Bound states of a network with six attractive vertices and three leads

The wires are AB, AC, AD, AG, BC, DE, EF, EG, FH, GH of length 1. Half-infinite leads start at C and H (two of them). A continuous ψ has the energy ∫ψ′² + Σαψ(vertex)², with α = −3/2 at H; α = −1 at F; α = −1/2 at B, C, D and G; α = 0 at A and E. Count the levels λ = −κ² below the continuum, and bound them.

Bounds on λ and κ are rounded outwards (lower ones down, upper ones up), and for the supersolution κ coth κℓ is rounded down and κ/sinh κℓ up. Percentages and factors come from the printed bounds, and are rounded up.

For given vertex values, named after the vertices, the least energy is approached with ψ linear on the wires and nearly constant on the leads:

4A² + 3B²/2 + 3C²/2 + 3D²/2 + 3E² + F² + 5G²/2 + H²/2 − 2AB − 2AC − 2AD − 2AG − 2BC − 2DE − 2EF − 2EG − 2FH − 2GH
= (3/2)(B − 2A/3 − 2C/3)² + (5/6)(C − 2A)² + (3/2)(D − 2A/3 − 2E/3)² − (2/3)(A + E + 3G/2)² + 3(E − F/3)² + (2/3)(F − 3H/2)² + 4(G − H/4)² − (5/4)H².

With two negative squares, there are exactly two negative levels.

Cutting every wire at its midpoint lowers all levels, and forcing ψ = 0 at a vertex's neighbours raises the lowest. Either way, each attractive vertex is left at the centre of a star, whose κ solves one equation.

vertex | cut star | pinned star
B, D | κ[2 tanh(κ/2)] = 1/2, κ ≤ 0.723 | unbound: Σ1/ℓ = 2 ≥ 1/2
C | κ[1 + 2 tanh(κ/2)] = 1/2, κ ≤ 0.367 | unbound: Σ1/ℓ = 2 ≥ 1/2
F | κ[2 tanh(κ/2)] = 1, κ ≤ 1.044 | unbound: Σ1/ℓ = 2 ≥ 1
G | κ[3 tanh(κ/2)] = 1/2, κ ≤ 0.586 | unbound: Σ1/ℓ = 3 ≥ 1/2
H | κ[2 + 2 tanh(κ/2)] = 3/2, κ ≤ 0.585 | unbound: Σ1/ℓ = 2 ≥ 3/2

So λ₁ ≥ −1.09. No pinned star binds, though the network does.

For given vertex values, the least energy plus κ²∫ψ² is a quadratic form. Its matrix Q has the diagonal α + κ×(leads) + Σκ coth κℓ and the off-diagonals −κ/sinh κℓ. At κ = 0.62, (κ coth κℓ, κ/sinh κℓ) is (1.124, 0.939) for ℓ = 1. Rounded down and applied to (19, 19, 16, 26, 29, 50, 28, 37), Q gives

A: 4.496×19 − 0.939×(19 + 16 + 26 + 28) = 1.853
B: 1.748×19 − 0.939×(19 + 16) = 0.347
C: 2.368×16 − 0.939×(19 + 19) = 2.206
D: 1.748×26 − 0.939×(19 + 29) = 0.376
E: 3.372×29 − 0.939×(26 + 50 + 28) = 0.132
F: 1.248×50 − 0.939×(29 + 37) = 0.426
G: 2.872×28 − 0.939×(19 + 29 + 37) = 0.601
H: 1.988×37 − 0.939×(50 + 28) = 0.314

Such a positive vector with no negative row (a supersolution) makes Q positive semidefinite, so λ₁ ≥ −0.3844. In general Q has one negative pivot for each level below −κ². Take the pivots from A to H.

At κ = 0.608 they are 4.48, 1.54, 1.31, 1.43, 2.74, 0.918, 1.83, 0.0035, and at 0.607 the negative one is H's −0.0050, so −0.3697 ≤ λ₁ ≤ −0.3684.
At κ = 0.166 they are 4.04, 1.27, 0.229, 0.200, −1.92, 1.53, 12.2, 0.0096, and at 0.165 the negative ones are E's −2.2 and H's −0.0016, so −0.02756 ≤ λ₂ ≤ −0.02722.

Against those upper bounds, κ² of the deepest cut stars overstates the binding energies by at most a factor of 3.0 and a factor of 20, and the supersolution, with κ set just above the numerical ground state's, overstates the first by at most 4.4%.

With R the inverse of the zero-energy form's matrix, changing one α by −1/Rᵥᵥ makes that form singular, and a level passes through zero.

vertex | α | Rᵥᵥ | the count becomes
A | 0 | −21/20 | 1 for α ≥ 20/21 ≈ 0.952
B | −1/2 | −3 | 1 for α ≥ −1/6 ≈ −0.167
C | −1/2 | −3 | 1 for α ≥ −1/6 ≈ −0.167
D | −1/2 | 1/5 | 3 for α < −11/2
E | 0 | 3/10 | 3 for α < −10/3
F | −1 | −3/10 | 1 for α ≥ 7/3
G | −1/2 | 1/5 | 3 for α < −11/2
H | −3/2 | −4/5 | 1 for α ≥ −1/4